Certified correlations of a spin-(½, ½, ½, 1) Heisenberg strip with four sites, one triangle and two squares per cell

Each cell n ∈ ℤ has spins aₙ, bₙ, cₙ and dₙ of lengths ½, ½, ½ and 1 (ħ = 1), and

H = Σₙ [−aₙ·bₙ − aₙ·cₙ + 0.75 (aₙ·dₙ + dₙ·aₙ₊₁ + bₙ·cₙ + cₙ·bₙ₊₁) − bₙ·aₙ₊₁].

Bound the mean of O = aₙ·dₙ, averaged over n, in every ground state, and then other correlations.

Bounds, including those on probabilities, are rounded outwards (lower ones down, upper ones up). Widths and probabilities come from the printed bounds.

The spectrum of O runs from −1 to 0.5. A matrix-product state of bond dimension χ = 48 has energy at most U = −1.957 per cell. A ground state of H is a trial state for H + tΣₙO, so if that operator's energy is at least L(t), then t⟨O⟩ ≥ L(t) − U.

For t = −1, that operator is the sum of the translates of

K = −a₁·b₁ − a₁·c₁ − 0.25 a₁·d₁ + 0.75 d₁·a₂ + 0.75 b₁·c₁ − b₁·a₂ + 0.75 c₁·b₂.

The sectors of K begin at −1.8073 for total spin ½, −1.785 for 3/2, −1.030 for 5/2 and −0.125 for 7/2. So ⟨O⟩ ≤ (−1.808 + 1.957)/(−1) ≤ −0.149.

Averaged over translations, any state's density matrix on the consecutive sites a₁, b₁, c₁, d₁, a₂, b₂, c₂, d₂, a₃, b₃ (written a₁…b₃) has equal marginals on its first and last six spins. Minimizing the energy over all such matrices, at round values of t picked with hindsight from the optimization below, gives:

t | L(t) | ⟨O⟩
−1 | −1.661 | ≤ −0.296
−0.5 | −1.753 | ≤ −0.408
−0.2 | −1.9053 | ≤ −0.258
0.5 | −2.440 | ≥ −0.966
1 | −2.879 | ≥ −0.922
2 | −3.811 | ≥ −0.927

With t optimized for each side, and shown rounded, the interval closes as follows. Each row rests on separate certificates, which are not printed. At infinite t, H drops out, which leaves a bound on O alone, such as an end of its spectrum. Widths are fractions of the operator's spectral range.

best cluster tried of each length, by L(0) | L(0) | best t (lower, upper) | ⟨O⟩ | width | time
a₁…b₂ | −2.454 | ∞, −0.92 | −1 to −0.156 | 56% | 0.08 s
c₁…a₃ | −2.116 | 2.74, −0.686 | −0.973 to −0.295 | 45% | 0.2 s
b₁…a₃ | −2.075 | 1.76, −0.594 | −0.950 to −0.304 | 43% | 0.3 s
b₁…b₃ | −2.048 | 1.31, −0.5268 | −0.933 to −0.384 | 37% | 0.4 s
a₁…b₃ | −2.042 | 1.23, −0.518 | −0.920 to −0.408 | 34% | 2 s

Without any U, a₁…b₃ allows −1 to 0.5; with U = −1.385 (χ = 1), −1 to 0.274; with U = −1.699 (χ = 2), −1 to −0.058; with U = −1.909 (χ = 4), −0.951 to −0.327; with U = −1.94 (χ = 8), −0.933 to −0.377.

The same method bounds other means. The last two columns, from the density matrix that gives L(0) and from the trial state, are uncertified.

operator | spectral range | proved on a₁…b₃ | width | at L(0) | trial state
aₙ·bₙ | 1 | −0.003 to 0.216 | 22% | 0.123 | 0.149
aₙ·cₙ | 1 | −0.189 to 0.190 | 38% | 0.055 | −0.023
aₙ·dₙ | 1.5 | −0.920 to −0.408 | 34% | −0.729 | −0.694
dₙ·aₙ₊₁ | 1.5 | −0.909 to −0.402 | 34% | −0.701 | −0.694
bₙ·cₙ | 1 | −0.559 to −0.056 | 50% | −0.276 | −0.301
bₙ·aₙ₊₁ | 1 | 0.075 to 0.25 | 18% | 0.198 | 0.186
cₙ·bₙ₊₁ | 1 | −0.684 to −0.262 | 42% | −0.514 | −0.504
cₙ·dₙ | 1.5 | −0.380 to 0.437 | 54% | 0.032 | 0.269
bₙ·dₙ | 1.5 | −0.713 to −0.070 | 43% | −0.420 | −0.443

These averages over n have consequences. The spins aₙ and dₙ add up to ½ with mean probability 60.5 to 94.7%. The spins dₙ and aₙ₊₁ add up to ½ with mean probability 60.1 to 94.0%. The spins cₙ and bₙ₊₁ are entangled for at least some n, as −0.262 < −0.25, the limit for separable states, and form a singlet with mean probability 51.2 to 93.4%. The signs of ⟨aₙ·bₙ⟩, ⟨aₙ·cₙ⟩ and ⟨cₙ·dₙ⟩ stay open.